Ground-state bootstrap of a Fermi–Pasta–Ulam–Tsingou chain with fixed ends

On the whole of ℝ³, with ħ = 1, H = ½(p_x² + p_y² + p_z²) + V and
  V = 0.5[x² + (y − x)² + (z − y)² + z²] + 0.1[x³ + (y − x)³ + (z − y)³ − z³] + [x⁴ + (y − x)⁴ + (z − y)⁴ + z⁴] − x².
Bound the ground energy E₀ on both sides.

Bounds, including derived ones, are rounded outwards (lower ones down, upper ones up). Widths, growth factors and percentages come from the printed numbers, and keep two significant digits.

Expanded, V = 2x⁴ − 4x³y + 6x²y² − 4xy³ + 2y⁴ − 4y³z + 6y²z² − 4yz³ + 2z⁴ + 0.3x²y − 0.3xy² + 0.3y²z − 0.3yz² − xy + y² − yz + z². The partial derivatives of V are
  V_x = 8x³ − 12x²y + 12xy² − 4y³ + 0.6xy − 0.3y² − y
  V_y = −4x³ + 12x²y − 12xy² + 8y³ − 12y²z + 12yz² − 4z³ + 0.3x² − 0.6xy + 0.6yz − 0.3z² − x + 2y − z
  V_z = −4y³ + 12y²z − 12yz² + 8z³ + 0.3y² − 0.6yz − y + 2z
Stationarity, ⟨[H, O]⟩ = 0, gives
  O = xp_x: ⟨p_x²⟩ = 8⟨x⁴⟩ − 12⟨x³y⟩ + 12⟨x²y²⟩ − 4⟨xy³⟩ + 0.6⟨x²y⟩ − 0.3⟨xy²⟩ − ⟨xy⟩
  O = yp_y: ⟨p_y²⟩ = −4⟨x³y⟩ + 12⟨x²y²⟩ − 12⟨xy³⟩ + 8⟨y⁴⟩ − 12⟨y³z⟩ + 12⟨y²z²⟩ − 4⟨yz³⟩ + 0.3⟨x²y⟩ − 0.6⟨xy²⟩ + 0.6⟨y²z⟩ − 0.3⟨yz²⟩ − ⟨xy⟩ + 2⟨y²⟩ − ⟨yz⟩
  O = zp_z: ⟨p_z²⟩ = −4⟨y³z⟩ + 12⟨y²z²⟩ − 12⟨yz³⟩ + 8⟨z⁴⟩ + 0.3⟨y²z⟩ − 0.6⟨yz²⟩ − ⟨yz⟩ + 2⟨z²⟩
  O = p_x: 8⟨x³⟩ − 12⟨x²y⟩ + 12⟨xy²⟩ − 4⟨y³⟩ + 0.6⟨xy⟩ − 0.3⟨y²⟩ − ⟨y⟩ = 0
  O = p_y: −4⟨x³⟩ + 12⟨x²y⟩ − 12⟨xy²⟩ + 8⟨y³⟩ − 12⟨y²z⟩ + 12⟨yz²⟩ − 4⟨z³⟩ + 0.3⟨x²⟩ − 0.6⟨xy⟩ + 0.6⟨yz⟩ − 0.3⟨z²⟩ − ⟨x⟩ + 2⟨y⟩ − ⟨z⟩ = 0
So E₀ = ⟨ε⟩, with ε = 6x⁴ − 12x³y + 18x²y² − 12xy³ + 6y⁴ − 12y³z + 18y²z² − 12yz³ + 6z⁴ + 0.75x²y − 0.75xy² + 0.75y²z − 0.75yz² − 2xy + 2y² − 2yz + 2z².

Every state has ⟨O†O⟩ ≥ 0, and the ground state also has ⟨O†[H, O]⟩ ≥ 0, as O cannot lower its energy. For O = ∂_x + W, with a polynomial W, these are ⟨P⟩ ≥ 0 and ⟨N⟩ ≥ 0, where
  P = xV_x + W² − W_x, N = ½V_xx − 2WV_x + 0.5|∇W|², and likewise in the other variables.

From below:
  O = ∂_x + 1.6x − 0.7y − 0.1z + 0.1xy − 0.1y²: P₁ = 8x⁴ − 12x³y + 12.01x²y² − 4.02xy³ + 0.01y⁴ + 0.92x²y − 0.76xy² − 0.02xyz + 0.14y³ + 0.02y²z + 2.56x² − 3.24xy − 0.32xz + 0.49y² + 0.14yz + 0.01z² − 0.1y − 1.6
  O = ∂_y − 0.7x + 2.1y − 0.7z + 0.1x² − 0.1xy + 0.1yz − 0.1z²: P₂ = 0.01x⁴ − 4.02x³y + 12.01x²y² + 0.02x²yz − 0.02x²z² − 12xy³ − 0.02xy²z + 0.02xyz² + 8y⁴ − 12y³z + 12.01y²z² − 4.02yz³ + 0.01z⁴ − 0.14x³ + 0.86x²y − 0.14x²z − 1.02xy² + 0.14xz² + 1.02y²z − 0.86yz² + 0.14z³ + 0.49x² − 3.94xy + 0.98xz + 6.41y² − 3.94yz + 0.49z² + 0.1x − 0.1z − 2.1
  O = ∂_z − 0.1x − 0.7y + 2z − 0.1yz: P₃ = −4y³z + 12.01y²z² − 12yz³ + 8z⁴ + 0.02xyz + 0.44y²z − yz² + 0.01x² + 0.14xy − 0.4xz + 0.49y² − 3.8yz + 6z² + 0.1y − 2
  ε − 0.5P₁ − 0.5P₂ − 0.5P₃ = 1.995x⁴ − 3.99x³y + 5.99x²y² − 0.01x²yz + 0.01x²z² − 3.99xy³ + 0.01xy²z − 0.01xyz² + 1.995y⁴ − 4y³z + 5.99y²z² − 3.99yz³ + 1.995z⁴ + 0.07x³ − 0.14x²y + 0.07x²z + 0.14xy² − 0.07xz² − 0.07y³ + 0.01y²z + 0.18yz² − 0.07z³ − 1.53x² + 1.52xy − 0.13xz − 1.695y² + 1.8yz − 1.25z² − 0.05x + 0.05z + 2.85
This is 2.2 plus a sum of squares, whose exact Gram matrix has size 9.
Hence E₀ ≥ 2.2.

From above:
  O = ∂_x + 3.7x − 0.2y − 0.2z: N₄ = −59.2x⁴ + 92x³y + 3.2x³z − 93.6x²y² − 4.8x²yz + 34.4xy³ + 4.8xy²z − 1.6y⁴ − 1.6y³z − 4.44x²y + 2.46xy² + 0.24xyz − 0.12y³ − 0.12y²z + 12x² − 4.6xy + 5.6y² − 0.4yz + 0.3y + 6.885
  O = ∂_y − 0.2x + 3.8y − 0.1z: N₅ = −1.6x⁴ + 35.2x³y − 0.8x³z − 96x²y² + 2.4x²yz + 94.4xy³ − 7.2xy²z + 4.8xyz² − 1.6xz³ − 60.8y⁴ + 92.8y³z − 93.6y²z² + 32.8yz³ − 0.8z⁴ + 0.12x³ − 2.52x²y + 0.06x²z + 4.56xy² + 0.12xyz − 0.12xz² − 4.56y²z + 2.4yz² − 0.06z³ + 5.6x² − 3.6xy − 0.6xz − 3.2y² − 4yz + 5.8z² − 0.3x + 0.3z + 8.245
  O = ∂_z − 0.2x − 0.1y + 3.7z: N₆ = −1.6xy³ + 4.8xy²z − 4.8xyz² + 3.2xz³ − 0.8y⁴ + 32y³z − 91.2y²z² + 90.4yz³ − 59.2z⁴ + 0.12xy² − 0.24xyz + 0.06y³ − 2.34y²z + 4.44yz² − 0.4xy + 0.8xz + 5.8y² − 4.2yz − 2.8z² − 0.3y + 7.87
  −ε − 0.14N₄ − 0.14N₅ − 0.15N₆ = 2.512x⁴ − 5.808x³y − 0.336x³z + 8.544x²y² + 0.336x²yz − 5.792xy³ − 0.384xy²z + 0.048xyz² − 0.256xz³ + 2.856y⁴ − 5.568y³z + 8.784y²z² − 6.152yz³ + 2.992z⁴ − 0.0168x³ + 0.2244x²y − 0.0084x²z − 0.2508xy² − 0.0144xyz + 0.0168xz² + 0.0078y³ + 0.2562y²z − 0.252yz² + 0.0084z³ − 2.464x² + 3.208xy − 0.036xz − 3.206y² + 3.246yz − 2.392z² + 0.042x + 0.003y − 0.042z − 3.2987
This is −4.7 plus a sum of squares, whose exact Gram matrix has size 10.
Hence E₀ ≤ 4.7.

Give weight 1 to x, y and z and weight 2 to each momentum. Both conditions, for all O up to a total weight, and stationarity, for products of two such O, form a semidefinite program in the moments. Its least and greatest ⟨H⟩ bound E₀, and its duals are checked exactly. The width between the bounds is relative to the zero-point energy, E₀ − min V ≈ 3.07.

constraints | free moments | lower | upper | width | seconds
⟨V⟩ with position moments only | 34 | −0.0333 | none | — | 0.02
weight 2, without ⟨O†[H, O]⟩ ≥ 0 | 28 | 2.32 | none | — | 0.03
weight 2 (13 operators) | 46 | 2.32 | 4.18 | 0.61 | 0.07
weight 3 (32 operators) | 134 | 3.0298 | 3.095 | 0.021 | 1
weight 4 (71 operators) | 263 | 3.034636 | 3.03533 | 2.3×10⁻⁴ | 23

Trial states give E₀ ≤ 3.38 (Hartree product) and E₀ ≤ 3.034669 (24 oscillator states a variable). The bootstrap's upper bound passes the first at weight 3.

With constraints left out at weight 3, each bound's distance from the opposite end of the best interval, [3.034636, 3.034669], grows by the factor in brackets:

restriction | lower | upper
momenta appear in no product | 3.020 (×3.0) | 3.89 (×14)
no O above weight 2 mixes three variables | 3.0293 (×1.1) | 3.095 (×1.0)
⟨O†[H, O]⟩ ≥ 0 only to weight 2, stationarity kept | 2.32 (×150) | 4.18 (×19)
⟨O†O⟩ only to weight 2 | 2.32 (×150) | 4.18 (×19)
no O of weight 3 acts on x | 2.72 (×65) | 3.59 (×9.2)

The same constraints bound other means. The further columns are uncertified.

mean of | certified at weight 3 | a loose optimum at weight 2, without ⟨O†[H, O]⟩ ≥ 0 | Hartree product state
x | [−0.015, 0.019] | −0.0019 | 0.0083
y | [−0.015, 0.013] | −0.0037 | 0.00083
z | [−0.013, 0.006] | −0.0049 | −0.0055
x² | [0.249, 0.269] | 0.39 | 0.20
y² | [0.239, 0.255] | 0.34 | 0.16
z² | [0.2128, 0.2222] | 0.29 | 0.18
xy | [0.094, 0.110] | 0.16 | 0 within 10⁻⁴
yz | [0.078, 0.089] | 0.12 | 0 within 10⁻⁴
xz | [0.041, 0.053] | 0.079 | 0 within 10⁻⁴

The variance of z is at least 0.212, so the dipole sum rule makes its polarizability at least 4 × 0.212² ≥ 0.179. A Gaussian with variances 0.2, 0.16 and 0.18, centred at (0.01, 0, −0.01), gives E₀ ≤ 3.394, above the best upper bound by 12% of the zero-point energy. The harmonic approximation min V + ½Σω, with min V ≈ −0.033 and ω ≈ 0.83, 1.58, 2.12, gives 2.232, which is provably too low.